Which operators carry a lower bound: 6 electrons in 6 orbitals of BeO at 1.14 Å

BeO, with its nuclei 1.14 Å apart along z. We keep 6 electrons in 6 atom-centred combinations of RHF/cc-pVTZ orbitals, and freeze the other 6. They are 1 = sp(O), 2 = px(Be), 3 = px(O), 4 = py(Be), 5 = py(O), 6 = sp(Be).

Let a_p and b_p remove an up and a down electron from orbital p, and E_pq = a_p†a_q + b_p†b_q. Then H = Σ h_pq E_pq + ½ Σ (pq|rs) (E_pq E_rs − δ_qr E_ps) is defined by these rounded integrals, with h_pq = h_qp and (pq|rs) = (qp|rs) = (rs|pq). Any others are set to zero. That can drop small repulsion integrals, apart from their mean field, which we add to h. With that and the rounding, this H is only a model of the active space. Energies are in millihartree.
h11 = −3698, h22 = −1737, h33 = −3670, h44 = −1737, h55 = −3670, h66 = −1589, h16 = −86, h23 = −117, h45 = −117
(11|11) = 802, (11|22) = 307, (11|33) = 719, (11|44) = 307, (11|55) = 719, (11|66) = 246, (22|22) = 379, (22|33) = 329, (22|44) = 338, (22|55) = 319, (22|66) = 348, (33|33) = 825, (33|44) = 319, (33|55) = 742, (33|66) = 257, (44|44) = 379, (44|55) = 329, (44|66) = 348, (55|55) = 825, (55|66) = 257, (66|66) = 423
(12|12) = 7, (13|13) = 50, (14|14) = 7, (15|15) = 50, (16|16) = 2, (23|23) = 9, (24|24) = 20, (26|26) = 55, (35|35) = 41, (36|36) = 2, (45|45) = 9, (46|46) = 55, (56|56) = 2
(11|16) = 24, (11|23) = −15, (11|45) = −15, (22|23) = 8, (22|45) = 6, (33|16) = 22, (33|23) = −15, (33|45) = −13, (44|23) = 6, (44|45) = 8, (55|16) = 22, (55|23) = −13, (55|45) = −15, (66|16) = 2, (66|23) = −2, (66|45) = −2
(12|13) = −4, (12|26) = −11, (14|15) = −4, (14|46) = −11, (23|45) = 6, (24|35) = 5, (26|36) = −7, (46|56) = −7

E₀ is the lowest energy of this finite-basis H for 6 electrons with total spin 0. ⟨H⟩ is linear in the moments γ_pq = ⟨E_pq⟩ and Γ(pq|rs) = ⟨E_pq E_rs⟩ − δ_qr γ_ps, the spin-free one- and two-electron reduced density matrices (RDMs). As H is real, we can take the state to be real, with γ_pq = γ_qp and Γ(pq|rs) = Γ(rs|pq) = Γ(qp|sr). Minimizing ⟨H⟩ over all values of the moments that meet a chosen set of necessary conditions is a semidefinite program, and gives a lower bound (the variational 2-RDM method, or bootstrap).

Our operators are the excitations E_pq, the triplet excitations M_pq = √6 b_p†a_q, the singlet pairs S_pq = b_q a_p + b_p a_q, the triplet pairs T_pq = √6 a_q a_p, the hole pairs S† and T†, and c_p = √2 a_p and c†. The square roots only clear fractions. Averaging a state over all directions of its spin leaves γ and Γ unchanged, so we always do so, for trial states too. Then γ and Γ determine the averages of our operators' products. Normal ordering gives
⟨E_pq†E_rs⟩ = δ_pr γ_qs + Γ(qp|rs)
⟨M_pq†M_rs⟩ = 3δ_pr γ_qs − Γ(qp|rs) − 2Γ(qs|rp)
⟨S_pq†S_rs⟩ = Γ(pr|qs) + Γ(ps|qr)
For holes, add 2δ_pq w_rs + 2δ_rs w_pq − δ_ps w_rq − δ_rq w_ps to each Γ(pq|rs), where w = δ − γ.

The N-representability conditions that we impose are:
- Sum rules, two for the number of electrons and one for the total spin: R = Σ γ_pp − 6, R_pq = Σ_r Γ(pq|rr) − 5γ_pq and V_pq = Σ_r Γ(pr|rq) + γ_pq are zero.
- Box bounds: 0 ≤ γ_pp ≤ 2, 0 ≤ Γ(pp|qq) ≤ 4, and any other γ is within ±1 and Γ within ±2.
- ⟨A†A⟩ ≥ 0 for each single operator A above.
- The square O†O has ⟨O†O⟩ ≥ 0 for every real combination O of the operators in a chosen basis, so that their moment matrix ⟨A†B⟩ is positive semidefinite. It has a block for each type of operator, and the constant 1 counts as type E. Complete blocks give the P (S, T), Q (S†, T†) and G (E, M) conditions.

This H is small enough to diagonalize, so we do that first. To make a trial state, we take the main kets of the exact lowest state, and optimize and round their amplitudes. This trial state, which we don't normalize, gives an upper bound. In its kets, pq creates the singlet pair a_p†b_q† + a_q†b_p†, and pp creates a_p†b_p†.
ψ = 200|11 33 55⟩ + 162|11 23 55⟩ + 162|11 33 45⟩ + 83|11 23 45⟩ + 66|11 22 55⟩ + 66|11 33 44⟩ − 33|16 33 55⟩ + 19|11 22 45⟩ + 19|11 23 44⟩ − 13|16 23 55⟩ − 13|16 33 45⟩ + 6|11 24 35⟩ − 6|22 33 55⟩ − 6|33 44 55⟩ − 4|11 22 33⟩ − 4|11 44 55⟩ − 4|13 26 55⟩ − 4|15 33 46⟩ − 3|16 23 45⟩ + 2|11 22 44⟩ − 2|22 33 45⟩ − 2|23 44 55⟩ − |13 26 45⟩ − |15 23 46⟩
Its energy is U ≈ −11774.454, and its correlation energy, counted from the determinant of its most occupied natural orbitals, is 50. The orbitals hold 1.98, 0.49, 1.51, 0.49, 1.51 and 0.02 electrons. By the gap we mean U minus the lower bound, and by a gain or loss a rise or fall of the lower bound. We also use E₀ to judge our progress and decide when to stop.

We start with all 157 operators in the basis. The bound is then −11775.996, and the gap is 1.542. Adding the T1 and T2 conditions as well, ⟨O†O + OO†⟩ ≥ 0 for every cubic O, would leave 0.356. The question is which of our operators the bound needs, if we let the gap grow to a limit of about 13. Choices are made before rounding, and ties or very near ties are broken arbitrarily. Gains, losses and computed bounds follow from the rounded gaps, so a very small gain or loss shows as zero. Moments, matrix entries, weights and other diagnostics are each rounded from unrounded values, so they can disagree in the last digits, or show as zero when small. Numbers are computed in floating point unless they are called proved. Proved bounds are rounded outwards, and the windows between them come from the printed numbers, as do percentages. By the minimizer we mean the optimal moments, taken near their analytic centre if they aren't unique.

Leaving aside the smallest blocks:
block | operators | gap without it | gap with no other block
E | 37 | 249.9 | 69.1
M | 36 | 2.107 | 297.6
S | 21 | 3.47 | 543
S† | 21 | 3.13 | 729
T | 15 | 1.609 | 1793
T† | 15 | 1.542 | 1925

The dual solution is a certificate: it writes ⟨H⟩ as the bound plus nonnegative terms, such as weighted squares. A term's slack is its value in ψ, so the slacks add up to the gap and show where the bound, or ψ, falls short. In a tight certificate, an operator's square can therefore have a large weight only if the operator nearly annihilates ψ. A certificate's split into squares isn't unique, so squares that we quote in different places can come from different splits.

These are some of the certificate's main squares:
weight | operator | slack
269 | E55 + 0.88 E33 + 0.63 E11 − 3.67 + … | 0.86
62 | E33 − 0.9 E32 + 0.45 E54 − 1.95 + … | 0.12
59 | E35 − 0.67 E34 − 0.53 E42 + 0.46 E24 + … | 0.03
26 | E34 + 0.85 E24 − 0.75 E53 − 0.75 E42 + … | 0.03
26 | M32 + M54 − 0.52 M33 − 0.52 M55 + … | 0.03
16 | M34 − M52 − 0.4 M35 + 0.4 M53 + … | 0.05
The operator E33 − 1.8 E32 takes an electron from the antibonding combination of px(O) and px(Be), φ3 − 1.8φ2 (where φ_p is orbital p), which holds only 0.05 electrons. So its square averages to only 0.30 in ψ, against 2.6 for E33 alone.
The operator E35 − 1.8 E34 takes an electron from the antibonding combination of py(O) and py(Be), φ5 − 1.8φ4, which holds only 0.05 electrons. So its square averages to only 0.030 in ψ, against 0.39 for E35 alone.
The operator E34 + 0.5 E24 puts an electron into the bonding combination of px(O) and px(Be), φ3 + 0.5φ2, which already holds 1.95 electrons. So its square averages to only 0.0069 in ψ, against 0.094 for E34 alone.

Losses from leaving out sum rules instead: the R_pp → 0.000; the other R_pq → 0.000; the spin rules → 0.186; all but R → 0.386.

We first remove the whole of blocks T, T†, c and c†, which leaves a gap of 1.644. We then try removing each operator in turn, and drop E66, M11, M12, M14, M21, M22, M31, M41, M44, M51, M61, M62, M63, M64, M65, S13, S15, S16, S24, S25, S34, S35, S24†, S25†, S34†, S35†, S36†, S56† and S66†, which add little. That leaves a gap of 1.705. From here we remove one operator at a time. Removing an operator is like adding an infinite ε to its diagonal entry in the moment matrix. As ε grows, the bound falls at the rate Z, the operator's diagonal entry in the certificate's Gram matrix. But Z shrinks as other operators take over, at first over the range r = −Z/(dZ/dε). So Zr is a rough guide to the loss. It is usually too low, and far too low if the others can't take over fully. One extra solve gives Z and r for every operator, from the interior-point solver's Hessian on the central path at a barrier weight of gap/200. The first time, we try every removal by solving again. After that we try the four with the least Zr, five at random, and those that lost least when last tried. We take the one that loses least, and the tables show it with a random sample of the others that we tried.

Next we remove these, with the gap after each: E21 → 1.716; E41 → 1.725; S26† → 1.738; S46† → 1.754; M13 → 1.770; M15 → 1.785; M16 → 1.799.

With 79 operators left, the gap is 1.799. We try 9 removals, and show 8.
operator | Z | r | Zr | loss
E22 | 5.3 | 0.0044 | 0.023 | 0.088
E31 | 0.13 | 0.22 | 0.029 | 0.040
E44 | 5.3 | 0.0044 | 0.023 | 0.088
E46 | 4.1 | 0.026 | 0.11 | 2.51
E63 | 0.10 | 0.21 | 0.021 | 0.030
E65 | 0.10 | 0.21 | 0.021 | 0.030
M35 | 3.6 | 0.030 | 0.11 | 0.215
S44† | 0.57 | 0.10 | 0.057 | 0.282
We remove E63, which moves an electron from px(O) to sp(Be).
The new minimizer has Γ(12|36) = 0 (0.05 in ψ; coefficient 0 in ⟨H⟩), Γ(12|26) = 0.045 (0.036 in ψ; coefficient −22 in ⟨H⟩, counting every term with this moment), γ22 = 0.489, γ23 = 0.804, γ33 = 1.51, Γ(12|21) = −0.484, Γ(26|62) = −0.003, Γ(26|63) = −0.010 and Γ(36|63) = −0.02. For O = E12 − 0.5 E62 + 0.3 E63,
⟨O†O⟩ = [γ22 + Γ(12|21)] + 0.25[γ22 + Γ(26|62)] + 0.09[γ33 + Γ(36|63)] − Γ(12|26) + 0.6Γ(12|36) − 0.3[γ23 + Γ(26|63)] = 0.005 + 0.122 + 0.134 − 0.045 + 0.000 − 0.238 = −0.022, against 0.014 in ψ.

With 78 operators left, the gap is 1.829. We try 10 removals, and show 7.
operator | Z | r | Zr | loss
E22 | 6.0 | 0.0046 | 0.028 | 0.081
E31 | 0.16 | 0.17 | 0.027 | 0.050
E42 | 43 | 0.0080 | 0.34 | 0.282
E44 | 6.0 | 0.0045 | 0.027 | 0.070
E51 | 0.13 | 0.23 | 0.030 | 0.042
E65 | 0.088 | 0.21 | 0.018 | 0.029
S22† | 0.55 | 0.092 | 0.051 | 0.284
We remove E65, which moves an electron from py(O) to sp(Be).
The new minimizer has Γ(14|56) = 0 (0.05 in ψ; coefficient 0 in ⟨H⟩), Γ(14|46) = 0.046 (0.036 in ψ; coefficient −22 in ⟨H⟩), γ44 = 0.489, γ45 = 0.804, γ55 = 1.51, Γ(14|41) = −0.484, Γ(46|64) = −0.003, Γ(46|65) = −0.010 and Γ(56|65) = −0.02. For O = E14 − 0.5 E64 + 0.3 E65,
⟨O†O⟩ = [γ44 + Γ(14|41)] + 0.25[γ44 + Γ(46|64)] + 0.09[γ55 + Γ(56|65)] − Γ(14|46) + 0.6Γ(14|56) − 0.3[γ45 + Γ(46|65)] = 0.005 + 0.122 + 0.134 − 0.046 + 0.000 − 0.238 = −0.023, against 0.014 in ψ.

With 77 operators left, the gap is 1.858. We try 10 removals, and show 5.
operator | Z | r | Zr | loss
E22 | 6.8 | 0.0049 | 0.033 | 0.068
E31 | 0.14 | 0.18 | 0.025 | 0.042
M25 | 0.87 | 0.34 | 0.30 | 0.475
S22 | 16 | 0.024 | 0.38 | 8.46
S45† | 5.3 | 0.018 | 0.10 | 0.180
We remove E31, which moves an electron from sp(O) to px(O).
The new minimizer has Γ(12|13) = 0.024 (0.014 in ψ; coefficient −8 in ⟨H⟩) and Γ(13|26) = 0.096 (0.081 in ψ; coefficient 0 in ⟨H⟩). For A = E12, B = E26, C = E13 and D = E31,
⟨A†A⟩ = γ22 + Γ(12|21) = 0.0045
⟨A†B⟩ = Γ(12|62) = 0.0018, ⟨B†B⟩ = γ66 + Γ(26|62) = 0.0215
⟨A†C⟩ = γ23 + Γ(12|31) = 0.0091, ⟨B†C⟩ = Γ(13|62) = −0.0004, ⟨C†C⟩ = γ33 + Γ(13|31) = 0.019
⟨A†D⟩ = Γ(12|13) = 0.0237, ⟨B†D⟩ = Γ(13|26) = 0.096, ⟨C†D⟩ = Γ(13|13) = −0.008, ⟨D†D⟩ = γ11 + Γ(13|31) = 0.485
So O = A + 0.6B − 0.5C − 0.2D has ⟨O†O⟩ = −0.0044, against 0.0028 in ψ.

With 76 operators left, the gap is 1.900. We try 10 removals, and show 8.
operator | Z | r | Zr | loss
E22 | 6.3 | 0.0050 | 0.032 | 0.074
E25 | 3.3 | 0.14 | 0.46 | 0.650
E35 | 54 | 0.011 | 0.59 | 0.461
E44 | 7.0 | 0.0049 | 0.034 | 0.085
E51 | 0.14 | 0.18 | 0.025 | 0.041
M25 | 0.87 | 0.34 | 0.30 | 0.483
S12 | 0.30 | 0.22 | 0.066 | 0.078
S16† | 0.59 | 0.071 | 0.042 | 0.067
We remove E51, which moves an electron from sp(O) to py(O).
The new minimizer has Γ(15|46) = 0.096 (0.081 in ψ; coefficient 0 in ⟨H⟩) and Γ(14|15) = 0.023 (0.014 in ψ; coefficient −8 in ⟨H⟩). For A = E14, B = E46, C = E15 and D = E51,
⟨A†A⟩ = γ44 + Γ(14|41) = 0.0045
⟨A†B⟩ = Γ(14|64) = 0.0018, ⟨B†B⟩ = γ66 + Γ(46|64) = 0.0211
⟨A†C⟩ = γ45 + Γ(14|51) = 0.0090, ⟨B†C⟩ = Γ(15|64) = −0.0003, ⟨C†C⟩ = γ55 + Γ(15|51) = 0.019
⟨A†D⟩ = Γ(14|15) = 0.023, ⟨B†D⟩ = Γ(15|46) = 0.096, ⟨C†D⟩ = Γ(15|15) = −0.008, ⟨D†D⟩ = γ11 + Γ(15|51) = 0.49
So O = A + 0.7B − 0.5C − 0.2D has ⟨O†O⟩ = −0.0048, against 0.0020 in ψ.

With 75 operators left, the gap is 1.941. We try 10 removals, and show 8.
operator | Z | r | Zr | loss
E44 | 6.5 | 0.0050 | 0.033 | 0.081
M52 | 19 | 0.045 | 0.86 | 0.611
S12 | 0.30 | 0.22 | 0.066 | 0.081
S33 | 0.46 | 0.11 | 0.051 | 4.05
S55 | 0.46 | 0.11 | 0.051 | 4.05
S66 | 24 | 0.016 | 0.38 | 29.7
S16† | 0.63 | 0.074 | 0.047 | 0.073
S22† | 0.58 | 0.10 | 0.058 | 0.253
We remove S16†, which puts a singlet pair into sp(O) and sp(Be). That makes E11 matter more: its loss rises from 214.0 to 295.5.
The new minimizer has Γ(33|33) = 1.074 (1.082 in ψ) and Γ(23|23) = 0.205 (0.212 in ψ; coefficient 9 in ⟨H⟩). For A = S33†, B = S23†, C = S16† and D = S22†,
⟨A†A⟩ = 4 − 4γ33 + 2Γ(33|33) = 0.1073
⟨A†B⟩ = −2γ23 + 2Γ(23|33) = −0.29396, ⟨B†B⟩ = 2 − γ22 − γ33 + Γ(22|33) + Γ(23|32) = 0.8713
⟨A†C⟩ = 2Γ(13|63) = −0.0094, ⟨B†C⟩ = Γ(12|63) + Γ(13|62) = −0.0015, ⟨C†C⟩ = 2 − γ11 − γ66 + Γ(11|66) + Γ(16|61) = 0.041
⟨A†D⟩ = 2Γ(23|23) = 0.4093, ⟨B†D⟩ = −2γ23 + 2Γ(22|23) = −1.3171, ⟨C†D⟩ = 2Γ(12|62) = 0.004, ⟨D†D⟩ = 4 − 4γ22 + 2Γ(22|22) = 2.151
So O = A + 0.65B + 0.2C + 0.2D has ⟨O†O⟩ = −0.0016, against 0.0021 in ψ.

Next we remove these, with the gap after each: E22 → 2.078; E44 → 2.109; S12† → 2.204; S13† → 2.204; M53 → 2.258; E36 → 2.345.

With 68 operators left, the gap is 2.345. We try 11 removals, and show 8.
operator | Z | r | Zr | loss
E26 | 1.7 | 0.18 | 0.31 | 44.0
E45 | 5.8 | 0.31 | 1.8 | 3.77
M46 | 1.9 | 0.074 | 0.14 | 0.183
M56 | 17 | 0.031 | 0.53 | 0.183
S26 | 45 | 0.013 | 0.59 | 8.31
S55 | 0.23 | 0.12 | 0.028 | 3.99
S22† | 0.17 | 0.14 | 0.024 | 0.156
S23† | 1.2 | 0.035 | 0.042 | 0.78
We remove S22†, which puts a singlet pair into px(Be).
The new minimizer has Γ(12|12) = −0.10 (−0.02 in ψ; coefficient 7 in ⟨H⟩). For A = S11†, B = S23† and C = S22†,
⟨A†A⟩ = 4 − 4γ11 + 2Γ(11|11) = 0.00
⟨A†B⟩ = 2Γ(12|13) = 0.035, ⟨B†B⟩ = 2 − γ22 − γ33 + Γ(22|33) + Γ(23|32) = 0.87
⟨A†C⟩ = 2Γ(12|12) = −0.19, ⟨B†C⟩ = −2γ23 + 2Γ(22|23) = −1.32, ⟨C†C⟩ = 4 − 4γ22 + 2Γ(22|22) = 2.16
So O = A + 0.6B + 0.4C has ⟨O†O⟩ = −0.085, against 0.030 in ψ.

With 67 operators left, the gap is 2.501. We try 15 removals, and show 5.
operator | Z | r | Zr | loss
E16 | 36 | 0.14 | 5.0 | 81.0
M46 | 1.7 | 0.074 | 0.13 | 0.149
M55 | 8.8 | 0.19 | 1.7 | 2.87
M66 | 1.6 | 0.095 | 0.15 | 0.196
S11 | 0.12 | 17 | 2.0 | 13.85
We remove M46, which moves an electron from sp(Be) to py(Be) and flips its spin.
The new minimizer has Γ(55|66) = 0.054 (0.033 in ψ) and Γ(45|66) = 0.026 (0.009 in ψ; coefficient −4 in ⟨H⟩). For A = M56 and B = M46,
⟨A†A⟩ = 3γ66 − 2Γ(55|66) − Γ(56|65) = 0
⟨A†B⟩ = −2Γ(45|66) − Γ(46|65) = −0.036, ⟨B†B⟩ = 3γ66 − 2Γ(44|66) − Γ(46|64) = 0.08
So O = A + 0.4B has ⟨O†O⟩ = −0.016, against 0.0021 in ψ.

Next we remove these, with the gap after each: M56 → 2.650; E56 → 2.819; M66 → 3.08.

With 63 operators left, the gap is 3.08. We try 11 removals, and show 8.
operator | Z | r | Zr | loss
E14 | 94 | 0.10 | 9.4 | 80.8
E61 | 0.16 | 3.4 | 0.54 | 1.80
M26 | 2.8 | 0.094 | 0.26 | 0.34
M52 | 4.8 | 0.055 | 0.26 | 0.38
S12 | 0.19 | 0.27 | 0.051 | 8.20
S45 | 2.9 | 0.038 | 0.11 | 28.5
S15† | 111 | 0.016 | 1.8 | 0.82
S23† | 0.27 | 0.21 | 0.057 | 0.70
We remove M26, which moves an electron from sp(Be) to px(Be) and flips its spin.
The new minimizer has Γ(33|66) = 0.065 (0.033 in ψ) and Γ(23|66) = 0.039 (0.009 in ψ; coefficient −4 in ⟨H⟩). For A = M36 and B = M26,
⟨A†A⟩ = 3γ66 − 2Γ(33|66) − Γ(36|63) = 0
⟨A†B⟩ = −2Γ(23|66) − Γ(26|63) = −0.052, ⟨B†B⟩ = 3γ66 − 2Γ(22|66) − Γ(26|62) = 0.10
So O = A + 0.4B has ⟨O†O⟩ = −0.026, against 0.0021 in ψ.

Next we remove M36, which leaves a gap of 3.42.

With 61 operators left, the gap is 3.42. We try 12 removals, and show 7.
operator | Z | r | Zr | loss
E42 | 44 | 0.012 | 0.53 | 0.54
M42 | 3.6 | 0.13 | 0.47 | 0.38
M43 | 0.38 | 0.39 | 0.15 | 0.25
M52 | 5.5 | 0.051 | 0.28 | 0.33
S12 | 0.12 | 0.51 | 0.061 | 8.32
S14† | 3.7 | 0.11 | 0.41 | 0.87
S23† | 0.33 | 0.18 | 0.059 | 0.76
We remove M43, which moves an electron from px(O) to py(Be) and flips its spin.
The new minimizer has Γ(23|45) = 0.462 (0.487 in ψ; coefficient 12 in ⟨H⟩) and Γ(24|52) = −0.173 (−0.186 in ψ; coefficient 0 in ⟨H⟩). For A = M52, B = M42 and C = M43,
⟨A†A⟩ = 3γ22 − 2Γ(22|55) − Γ(25|52) = 0.218
⟨A†B⟩ = −2Γ(22|45) − Γ(24|52) = −0.516, ⟨B†B⟩ = 3γ22 − 2Γ(22|44) − Γ(24|42) = 1.226
⟨A†C⟩ = −2Γ(23|45) − Γ(25|43) = −0.675, ⟨B†C⟩ = 3γ23 − 2Γ(23|44) − Γ(24|43) = 1.91, ⟨C†C⟩ = 3γ33 − 2Γ(33|44) − Γ(34|43) = 3.31
So O = A + 0.8B − 0.3C has ⟨O†O⟩ = −0.037, against 0.016 in ψ.

With 60 operators left, the gap is 3.67. We try 16 removals, and show 9.
operator | Z | r | Zr | loss
E11 | 91 | 0.18 | 16 | 315
E35 | 59 | 0.038 | 2.2 | 2.21
M34 | 29 | 0.14 | 4.1 | 6.21
M42 | 1.2 | 0.23 | 0.28 | 0.13
M52 | 6.6 | 0.040 | 0.26 | 0.11
M55 | 11 | 0.22 | 2.4 | 3.33
S23 | 13 | 0.14 | 1.8 | 30.3
S45 | 1.6 | 0.043 | 0.069 | 28.4
S44† | 1.0 | 0.17 | 0.17 | 0.56
We remove M52, which moves an electron from px(Be) to py(O) and flips its spin.
The new minimizer has Γ(22|45) = 0.378 (0.344 in ψ; coefficient 12 in ⟨H⟩), γ22 = 0.486, Γ(22|44) = 0.17, Γ(22|55) = 0.815, Γ(24|42) = −0.10, Γ(24|52) = −0.173 and Γ(25|52) = −0.393. For O = M52 + 0.5 M42,
⟨O†O⟩ = [3γ22 − 2Γ(22|55) − Γ(25|52)] + 0.25[3γ22 − 2Γ(22|44) − Γ(24|42)] − [2Γ(22|45) + Γ(24|52)] = 0.221 + 0.305 − 0.583 = −0.057, against 0.027 in ψ.

With 59 operators left, the gap is 3.78. We try 11 removals, and show 7.
operator | Z | r | Zr | loss
E12 | 98 | 0.12 | 12 | 83.3
E23 | 6.2 | 0.57 | 3.5 | 7.27
E26 | 2.2 | 0.39 | 0.86 | 43.9
E61 | 0.17 | 3.1 | 0.53 | 2.10
M42 | 0.040 | 1.4 | 0.056 | 0.12
S23 | 11 | 0.21 | 2.3 | 30.6
S55 | 0.14 | 0.16 | 0.022 | 3.99
We remove M42, which moves an electron from px(Be) to py(Be) and flips its spin.
The new minimizer has Γ(33|45) = 1.252 (1.267 in ψ; coefficient −26 in ⟨H⟩) and Γ(23|45) = 0.454 (0.487 in ψ; coefficient 12 in ⟨H⟩). For A = M34, B = M35, C = M25 and D = M42,
⟨A†A⟩ = 3γ44 − 2Γ(33|44) − Γ(34|43) = 0.2247
⟨A†B⟩ = 3γ45 − 2Γ(33|45) − Γ(34|53) = 0.4993, ⟨B†B⟩ = 3γ55 − 2Γ(33|55) − Γ(35|53) = 1.2464
⟨A†C⟩ = −2Γ(23|45) − Γ(25|43) = −0.6588, ⟨B†C⟩ = −2Γ(23|55) − Γ(25|53) = −1.8751, ⟨C†C⟩ = 3γ55 − 2Γ(22|55) − Γ(25|52) = 3.308
⟨A†D⟩ = −3Γ(24|34) = 0.0751, ⟨B†D⟩ = −Γ(24|35) − 2Γ(25|34) = −0.052, ⟨C†D⟩ = −3Γ(24|25) = 0.022, ⟨D†D⟩ = 3γ22 − 2Γ(22|44) − Γ(24|42) = 1.22
So O = A − 0.7B − 0.2C − 0.1D has ⟨O†O⟩ = −0.0020, against 0.011 in ψ.

With 58 operators left, the gap is 3.90. We try 12 removals, and show 9.
operator | Z | r | Zr | loss
E24 | 44 | 0.025 | 1.1 | 0.35
E34 | 52 | 0.095 | 4.9 | 3.29
E42 | 37 | 0.017 | 0.63 | 0.47
E46 | 2.7 | 0.37 | 1.0 | 43.9
S12 | 0.13 | 0.39 | 0.051 | 8.25
S26 | 79 | 0.062 | 4.9 | 13.77
S55 | 0.16 | 0.16 | 0.026 | 3.98
S56 | 0.92 | 0.066 | 0.061 | 0.45
S44† | 2.5 | 0.48 | 1.2 | 2.78
We remove E24, which moves an electron from py(Be) to px(Be). That makes E42 matter more: its loss rises from 0.47 to 6.79.

Next we remove S56, which leaves a gap of 5.04.

With 56 operators left, the gap is 5.04. We try 11 removals, and show 7.
operator | Z | r | Zr | loss
E25 | 3.2 | 0.19 | 0.61 | 0.84
E64 | 1.8 | 1.8 | 3.2 | 35.3
M25 | 3.5 | 1.7 | 6.0 | 33.7
S12 | 0.14 | 0.45 | 0.063 | 8.22
S26 | 78 | 0.12 | 9.4 | 18.52
S45 | 1.3 | 0.046 | 0.060 | 28.4
S23† | 0.11 | 0.29 | 0.032 | 0.79
We remove S23†, which puts a singlet pair into px(Be) and px(O).

With 55 operators left, the gap is 5.83. We try 12 removals, and show 8.
operator | Z | r | Zr | loss
E16 | 29 | 0.37 | 11 | 79.6
E43 | 5.3 | 0.66 | 3.5 | 7.44
E61 | 0.18 | 2.6 | 0.47 | 2.24
M23 | 1.1 | 0.52 | 0.57 | 0.78
M45 | 0.35 | 0.82 | 0.29 | 0.81
S14 | 0.18 | 1.0 | 0.18 | 8.25
S45 | 1.7 | 0.055 | 0.094 | 28.5
S15† | 111 | 0.029 | 3.2 | 1.81
We remove M23, which moves an electron from px(O) to px(Be) and flips its spin.

With 54 operators left, the gap is 6.61. We try 15 removals, and show 6.
operator | Z | r | Zr | loss
E15 | 15 | 0.094 | 1.4 | 1.65
E25 | 1.1 | 0.14 | 0.15 | 0.65
E33 | 216 | 0.85 | 184 | 244.3
E55 | 241 | 0.42 | 101 | 248.2
S44† | 3.4 | 0.77 | 2.6 | 5.35
S45† | 20 | 0.36 | 7.2 | 8.13
We remove E25, which moves an electron from py(O) to px(Be).

With 53 operators left, the gap is 7.26. We try 13 removals, and show 6.
operator | Z | r | Zr | loss
E16 | 29 | 0.42 | 12 | 78.9
E34 | 51 | 0.14 | 7.1 | 5.10
E35 | 11 | 0.31 | 3.4 | 6.72
M45 | 0.40 | 1.0 | 0.40 | 1.03
S45 | 3.4 | 0.056 | 0.19 | 28.2
S15† | 99 | 0.055 | 5.4 | 2.20
We remove M45, which moves an electron from py(O) to py(Be) and flips its spin. That makes M35 matter more: its loss rises from 4.21 to 5.99.

Next we remove E15, which leaves a gap of 9.89.

Every removal that we try now would take the gap past our limit, so we stop. A check of all the removals shows that the cheapest, of E61, would raise it to 13.56. We end with these 51 operators, for which the bound is −11784.34 and the gap is 9.89:
Block E: all but E15, E21, E22, E24, E25, E31, E36, E41, E44, E51, E56, E63, E65 and E66
Block M: M24, M25, M32, M33, M34, M35, M54, M55
Block S: all but S13, S15, S16, S24, S25, S34, S35 and S56
Block S†: S11†, S14†, S15†, S33†, S44†, S45†, S55†

Losses don't add. Two operators that can stand in for each other lose more together than the sum, and two that need each other lose less. We try a random 40 of the 758 pairs that share an orbital or a block. These are the three that lose most relative to the sum, the two that lose least, and two more at random:
A | B | without A | without B | without both
E12 | E14 | 96.2 | 79.4 | 144.2
E13 | E46 | 17.72 | 43.9 | 61.5
E32 | S23 | 47.4 | 53.2 | 247.8
E32 | S33 | 47.4 | 13.80 | 226.7
E34 | M34 | 5.63 | 15.95 | 17.05
E34 | S44† | 5.63 | 12.55 | 18.05
S45 | S45† | 28.3 | 15.01 | 119.1

The sum-of-squares certificate for the conditions that we chose, rounded to rational numbers and verified in exact arithmetic, proves E₀ ≥ −11784.35. These are some of its main squares:
weight | operator | slack
228 | E55 + 0.87 E33 + 0.58 E11 − 3.48 + … | 1.3
73 | E42 + 0.66 E53 − 0.18 E43 + 0.08 E34 + … | 0.6
53 | E32 − 0.95 E33 − 0.55 E11 + 2.1 + … | 0.4
33 | M34 − 0.51 M35 + 0.38 M24 − 0.32 M25 | 0.2
30 | S22 − 0.8 S23 + 0.32 S33 + 0.07 S44 + … | 0.3
21 | S45† + 0.95 S55† + 0.45 S44† + 0.22 S33† | 0.3
The operator E43 − 1.8 E42 takes an electron from the antibonding combination of px(O) and px(Be), φ3 − 1.8φ2, which holds only 0.05 electrons. So its square averages to only 0.17 in ψ, against 1.1 for E43 alone.

With the trial state, we have proved −11784.35 ≤ E₀ ≤ −11774.45, a window of 9.90, or 20% of ψ's correlation energy. Our earlier diagonalization gave E₀ ≈ −11774.62, so the lower bound is off by 9.73 and the upper by 0.17.